Casimir bounds for a Heisenberg magnet in a field on an infinite decorated chain of four sites per cell

Site i has spin sᵢ and spin vector Sᵢ (ħ = 1). H is the sum of h over all shifts of the site numbers by multiples of 4. Enclose the ground-state energy per cell, e₀, for
  h = 2S₁·S₃ + S₁·S₄ + 3S₁·S₅ + S₂·S₄ + 3S₃·S₅ + 2S₃·S₆ + 2S₄·S₇ + S₄·S₈ − 13(S₁ᶻ + S₂ᶻ + S₃ᶻ + S₄ᶻ), with all spins 1

Bounds are rounded outwards (lower ones down, upper ones up). Percentages come from the rounded numbers as printed.

Giving each term its own lowest eigenvalue, e₀ ≥ −82. Larger blocks can do better, and the addition of angular momenta solves some of them. Translates of a term count as the same term.

Two groups of sites whose spins add up to p and q have, at total spin S, a scalar product of at least [S(S+1) − p(p+1) − q(q+1)]/2. When a block's field μ equals one of its allowed values of S, S(S+1)/2 − μS is least there. Allowing single bonds to take shares of the field, write h as the sum of the left sides in
  (1/2)(−S₂·S₄) ≥ −1/2
  6(−S₂ᶻ) ≥ −6
  3[S₅·S₁ − (S₁ + S₅)ᶻ] ≥ 3[(2 − 2·2)/2 − 1] = −6
  3[S₅·S₃ − (S₃ + S₅)ᶻ] ≥ −6
  2[S₁·S₃ − (S₁ + S₃)ᶻ] ≥ 2[(2 − 2·2)/2 − 1] = −4
  S₁·S₄ − 2(S₁ + S₄)ᶻ ≥ (6 − 2·2)/2 − 4 = −3
  2[S₆·S₃ − 2(S₃ + S₆)ᶻ] ≥ 2[(6 − 2·2)/2 − 4] = −6
  (3/2)[S₂·S₄ − 2(S₂ + S₄)ᶻ] ≥ (3/2)[(6 − 2·2)/2 − 4] = −9/2
  2[S₇·S₄ − 2(S₄ + S₇)ᶻ] ≥ −6
  S₈·S₄ − 2(S₄ + S₈)ᶻ ≥ −3
The shared terms add up: −1/2 + 3/2 = 1 for S₂·S₄; −6 − 2·2 − (3/2)·2 = −13 for S₂ᶻ; −3·2 − 3 − 2 − 1·2 = −13 for S₁ᶻ; −3 − 2 − 2·2 − 2·2 = −13 for S₃ᶻ; −1·2 − (3/2)·2 − 2·2 − 1·4 = −13 for S₄ᶻ. So e₀ ≥ −45.

Allowing stars (a site with some of its neighbours), write h as the sum of the left sides in
  5(−S₂ᶻ) ≥ −5
  2[S₅·S₁ − (S₁ + S₅)ᶻ] ≥ −4
  (1/2)[S₅·S₃ − (S₃ + S₅)ᶻ] ≥ (1/2)[(2 − 2·2)/2 − 1] = −1
  (3/2)[S₁·S₃ − (S₁ + S₃)ᶻ] ≥ (3/2)[(2 − 2·2)/2 − 1] = −3
  S₅·(S₁ + S₃) − 2(S₁ + S₃ + S₅)ᶻ ≥ (6 − 2 − 6)/2 − 4 = −5
  (1/2)[S₅·(S₃ + S₇) − 2(S₃ + S₅ + S₇)ᶻ] ≥ (1/2)[(6 − 2 − 6)/2 − 4] = −5/2
  S₅·(S₃ + S₈) − 2(S₃ + S₅ + S₈)ᶻ ≥ −5
  S₇·(S₄ + S₁₀) − 2(S₄ + S₇ + S₁₀)ᶻ ≥ −5
  S₇·(S₄ + S₁₀) − 3(S₄ + S₇ + S₁₀)ᶻ ≥ (12 − 2 − 6)/2 − 9 = −7
  S₈·(S₄ + S₆) − 3(S₄ + S₆ + S₈)ᶻ ≥ −7
Here −5 − 1·2 − 1·3 − 1·3 = −13 for S₂ᶻ; 2 + 1 = 3 for S₁·S₅; −2·2 − 1/2 − 3/2 − 1·4 − (1/2)·2 − 1·2 = −13 for S₁ᶻ; 1/2 + 1 + 1/2 + 1 = 3 for S₃·S₅; −1/2 − 3/2 − 1·2 − (1/2)·4 − 1·2 − 1·2 − 1·3 = −13 for S₃ᶻ; 3/2 + 1/2 = 2 for S₁·S₃; −1·2 − 1·2 − 1·3 − 1·6 = −13 for S₄ᶻ; 1 + 1 = 2 for S₄·S₇, S₃·S₆. So e₀ ≥ −89/2 = −44.5.

Over all pairs of a group with total spin S, Σ Sᵢ·Sⱼ = [S(S+1) − Σ sᵢ(sᵢ+1)]/2. Allowing fully connected groups, write h as the sum of the left sides in
  (9/2)(−S₂ᶻ) ≥ −9/2
  (1/2)[S₆·S₃ − 2(S₃ + S₆)ᶻ] ≥ (1/2)[(6 − 2·2)/2 − 4] = −3/2
  (1/2)[S₈·S₄ − 2(S₄ + S₈)ᶻ] ≥ −3/2
  (1/2)[S₅·(S₁ + S₃) − 2(S₁ + S₃ + S₅)ᶻ] ≥ −5/2
  (1/2)[S₅·(S₁ + S₈) − 2(S₁ + S₅ + S₈)ᶻ] ≥ −5/2
  (1/2)[S₅·(S₃ + S₈) − 2(S₃ + S₅ + S₈)ᶻ] ≥ −5/2
  (3/2)[S₇·(S₄ + S₁₀) − 3(S₄ + S₇ + S₁₀)ᶻ] ≥ (3/2)[(12 − 2 − 6)/2 − 9] = −21/2
  (1/2)[S₈·(S₄ + S₆) − 3(S₄ + S₆ + S₈)ᶻ] ≥ (1/2)[(12 − 2 − 6)/2 − 9] = −7/2
  (1/2)[S₄·(S₂ + S₇) − 3(S₂ + S₄ + S₇)ᶻ] ≥ −7/2
  2[S₁·S₃ + S₁·S₅ + S₃·S₅ − 2(S₁ + S₃ + S₅)ᶻ] ≥ 2[(6 − 3·2)/2 − 4] = −8
Here −9/2 − (1/2)·2 − (3/2)·3 − (1/2)·3 − (1/2)·3 = −13 for S₂ᶻ; 1/2 + 3/2 = 2 for S₃·S₆; −(1/2)·2 − (1/2)·2 − (1/2)·2 − (3/2)·3 − (1/2)·3 − 2·2 = −13 for S₃ᶻ; 1/2 + 1/2 = 1 for S₄·S₈, S₁·S₄, S₂·S₄; −(1/2)·4 − (1/2)·2 − (1/2)·2 − (3/2)·3 − (1/2)·6 − (1/2)·3 = −13 for S₄ᶻ; 1/2 + 1/2 + 2 = 3 for S₁·S₅, S₃·S₅; −(1/2)·4 − (1/2)·4 − (1/2)·2 − 2·4 = −13 for S₁ᶻ; 3/2 + 1/2 = 2 for S₄·S₇. So e₀ ≥ −81/2 = −40.5.

Allowing bipartite blocks (two groups with every bond between them), write h as the sum of the left sides in
  (22/5)(−S₂ᶻ) ≥ −22/5
  (2/5)[S₅·S₁ − (S₁ + S₅)ᶻ] ≥ (2/5)[(2 − 2·2)/2 − 1] = −4/5
  (2/5)[S₆·S₃ − 2(S₃ + S₆)ᶻ] ≥ (2/5)[(6 − 2·2)/2 − 4] = −6/5
  (1/5)[S₈·S₄ − 2(S₄ + S₈)ᶻ] ≥ (1/5)[(6 − 2·2)/2 − 4] = −3/5
  (2/5)[S₅·(S₁ + S₃) − 2(S₁ + S₃ + S₅)ᶻ] ≥ (2/5)[(6 − 2 − 6)/2 − 4] = −2
  (2/5)[S₅·(S₃ + S₈) − 2(S₃ + S₅ + S₈)ᶻ] ≥ −2
  (1/5)[S₅·(S₃ + S₈) − 3(S₃ + S₅ + S₈)ᶻ] ≥ (1/5)[(12 − 2 − 6)/2 − 9] = −7/5
  (8/5)[S₇·(S₄ + S₁₀) − 3(S₄ + S₇ + S₁₀)ᶻ] ≥ (8/5)[(12 − 2 − 6)/2 − 9] = −56/5
  (3/5)[S₈·(S₄ + S₆) − 3(S₄ + S₆ + S₈)ᶻ] ≥ (3/5)[(12 − 2 − 6)/2 − 9] = −21/5
  (2/5)[S₄·(S₂ + S₇) − 3(S₂ + S₄ + S₇)ᶻ] ≥ (2/5)[(12 − 2 − 6)/2 − 9] = −14/5
  2[S₁·S₃ + S₁·S₅ + S₃·S₅ − 2(S₁ + S₃ + S₅)ᶻ] ≥ −8
  (1/5)[(S₁ + S₈)·(S₄ + S₅) − 3(S₁ + S₄ + S₅ + S₈)ᶻ] ≥ (1/5)[(12 − 2·6)/2 − 9] = −9/5
Here −22/5 − (2/5)·2 − (8/5)·3 − (3/5)·3 − (2/5)·3 = −13 for S₂ᶻ; 2/5 + 2/5 + 2 + 1/5 = 3 for S₁·S₅; −(2/5)·2 − (2/5)·4 − (2/5)·2 − (1/5)·3 − 2·4 − (1/5)·6 = −13 for S₁ᶻ; 2/5 + 8/5 = 2 for S₃·S₆; −(2/5)·2 − (2/5)·2 − (2/5)·2 − (1/5)·3 − (8/5)·3 − (2/5)·3 − 2·2 = −13 for S₃ᶻ; 1/5 + 3/5 + 1/5 = 1 for S₄·S₈; −(1/5)·4 − (2/5)·2 − (1/5)·3 − (8/5)·3 − (3/5)·6 − (2/5)·3 − (1/5)·6 = −13 for S₄ᶻ; 2/5 + 2/5 + 1/5 + 2 = 3 for S₃·S₅; 2/5 + 1/5 + (1/5)·2 = 1 for S₁·S₄; 8/5 + 2/5 = 2 for S₄·S₇; 3/5 + 2/5 = 1 for S₂·S₄. So e₀ ≥ −202/5 = −40.4.

For an upper bound, take the state, repeated every eight sites, with
  S₃ + S₉ (spin 2) and S₅ coupled to spin 2 up, with scalar product −1 and ⟨S₃ᶻ⟩ = ⟨S₉ᶻ⟩ = 5/6, ⟨S₅ᶻ⟩ = 1/3
  S₂ᶻ = S₄ᶻ = S₆ᶻ = S₇ᶻ = S₈ᶻ = 1
In a group of sites at its largest spin p, Sᵢ acts as sᵢ/p times the group's spin, and an inner bond gives sᵢsⱼ. The moments follow from a rule: if spins p and q are coupled to total spin S with Sᶻ = S, the first has the mean z component [S(S+1) + p(p+1) − q(q+1)]/(2S + 2). A bond between separate factors of the state gives ⟨Sᵢᶻ⟩⟨Sⱼᶻ⟩. Two cells give e₀ ≤ [2·(5/6)·(5/6) + 5/6 + 3·(5/6)·(1/3) + 1 + 3·(−1/2) + 2·(5/6) + 2 + 1 + 2·(1/3) + 1/3 + 3·(−1/2) + 1 + 3·(5/6) + 2 + 2·(5/6) + 1 − 13·7]/2 = −685/18 ≤ −38.0555.

Hence −40.4 ≤ e₀ ≤ −38.0555, a gap of 6.2% of the trial energy's depth below the spectrum's mean (at 0).